Bosons with density-assisted hopping on the chain at filling 1

Each site of the infinite chain holds any number of bosons, n = b†b. A site has 2 neighbours.
H = −Σ_⟨ij⟩ K_ij + Σ u_i, with K_ij = b_i†b_j + (1/8)b_i†(n_i + n_j)b_j + h.c. and u = (3/2)n(n − 1).
Bound e, the lowest energy per site at mean density ⟨n⟩ = 1.

Bounds and percentage ranges are rounded outwards (lower ends down, upper ends up). Gaps and other percentages come from the printed numbers.

Anderson's bound writes H as a sum of overlapping cluster Hamiltonians h, each at least its lowest level. A chemical potential handles the density: replacing u by v = u + 0.3n shifts e by 0.3. Each h conserves N = Σ n, so small N can be diagonalized (levels at or near the minimum are rounded down, to certified floors). For the tail of large N, h is bounded by a sum of one-site floors, since K_ij ≤ κ_i + κ_j with κ = (7/8)n + ¼n².
A bond has h = −K₁₂ + ½(v₁ + v₂). On |1, 1⟩, |2, 0⟩ (symmetrized) it is [0.3, −9/4; −9/4, 1.8]. For N = 0…4 the lowest levels are 0, −0.85, −1.3218, −1.3, −0.793. For whole n the floor is 0.5n² − 1.475n ≥ n − 2.95 on each end, so h ≥ N − 5.9, which is at least −0.9 from N = 5 on. So e ≥ −0.3 − 1.3218 ≥ −1.622.

For the star of bonds around a site, let h be 0.61u + 0.26n at the centre, plus the mean of 0.39u + 0.67n − K over its 2 neighbours. For N = 0…6 the lowest levels are 0, −0.411, −0.581, −0.583, −0.409, −0.06, 0.463. For whole n the floor is 0.665n² − 1.53n ≥ 0.6n − 1.6 on the centre and 0.1675n² − 0.395n ≥ 0.6n − 1.4775 on each of 2 tips, so h ≥ 0.6N − 4.555, which is at least −0.355 from N = 7 on. The stars add up to H with u replaced by u + 0.93n, so e ≥ −0.93 − 0.583 ≥ −1.513.

Trial states bound e from above. The best Gutzwiller product of one-site states that was found has probabilities P(0), P(1), … ≈ 0.256, 0.519, 0.196, 0.027, 0.002, <0.001, … with |⟨b⟩| = 0.96. From its unrounded amplitudes, on-site energy 0.866 and hopping −2.187 give e ≤ −1.321. Products of clusters of 2 sites, holding 1/2 of the bonds, give −1.344. Matrix-product states of bond dimension 2, 4, 8 and 12 give −1.391, −1.403, −1.405 and −1.405.

In the table, a cluster's bonds first have equal weights within a class, each with its share of its ends. Then each u, n and bond gets its own weight. The chemical potential is optimized for every entry. Sectors up to the listed N are certified one by one, on symmetric states, which hold the lowest level by Perron–Frobenius. Gaps from the reweighted bounds to −1.405 are relative to T = 2.15, the size of the hopping energy in the matrix-product state.
clusters | sites | N ≤ | states in the largest sector | e ≥ (equal) | e ≥ (reweighted) | gap | seconds
bonds | 2 | 24 | 13 | −1.622 | −1.622 | 10% | 0.09
stars | 3 | 8 | 25 | −1.517 | −1.513 | 5.0% | 0.1
4 consecutive sites | 4 | 10 | 146 | −1.478 | −1.469 | 3.0% | 0.2
5 consecutive sites | 5 | 13 | 1204 | −1.458 | −1.447 | 2.0% | 0.8
6 consecutive sites | 6 | 18 | 16852 | −1.447 | −1.435 | 1.4% | 6
7 consecutive sites | 7 | 21 | 148148 | −1.439 | −1.427 | 1.0% | 75

Once averaged over the lattice's symmetries, a state has the same ⟨n⟩, ⟨u⟩ and ⟨K⟩ throughout each class, and reweighting exploits that. The optimum of the equally weighted 7 consecutive sites has these uncertified averages:
part | averages | its best share of the class's u or K
α: 2 sites of degree 1 | ⟨n⟩ = 1.00, ⟨u⟩ = 0.646 | 0.04
β: 2 sites of degree 2 | ⟨n⟩ = 1.01, ⟨u⟩ = 0.727 | 0.22
γ: 2 sites of degree 2 | ⟨n⟩ = 1.00, ⟨u⟩ = 0.723 | 0.46
δ: 1 site of degree 2 | ⟨n⟩ = 0.99, ⟨u⟩ = 0.719 | 0.28
2 bonds α–β | ⟨K⟩ = 2.18 | 0.11
2 bonds β–γ | ⟨K⟩ = 2.14 | 0.35
2 bonds γ–δ | ⟨K⟩ = 2.13 | 0.54
After reweighting, ⟨u⟩ = 0.728 on sites and ⟨K⟩ = 2.16 on bonds. Leaving the weights of n, of u or of the bonds unoptimized gives −1.428, −1.439 or −1.437. With all weights free, also making equivalent sites agree on every P(n) up to n = 4 adds nothing visible. At the reweighted optimum (−1.427) the 7-site cluster has N = 7, and P(n) ≈ 0.226, 0.566, 0.192, 0.016, <0.001, … on a site of degree 2, against 0.229, 0.560, 0.193, 0.017, 0.001, <0.001, … in the matrix-product state. Thus −1.427 ≤ e ≤ −1.405, and the Gutzwiller bound is too high by 3.9% to 5.0% of T.

With the hopping scaled by s, using reweighted 5 consecutive sites:
s | e ≥ | Gutzwiller e ≤ | its largest |⟨b⟩|
1/4 | −0.109 | −0.005 | 0.41
1/2 | −0.447 | −0.316 | 0.85
3/4 | −0.922 | −0.791 | 0.93
5/4 | −1.996 | −1.880 | 0.97
As e is concave in s, the true hopping energy at s = 1 is at least (−1.996 + 1.405)/0.25 = −2.364 and at most (−1.405 + 0.922)/0.25 = −1.932.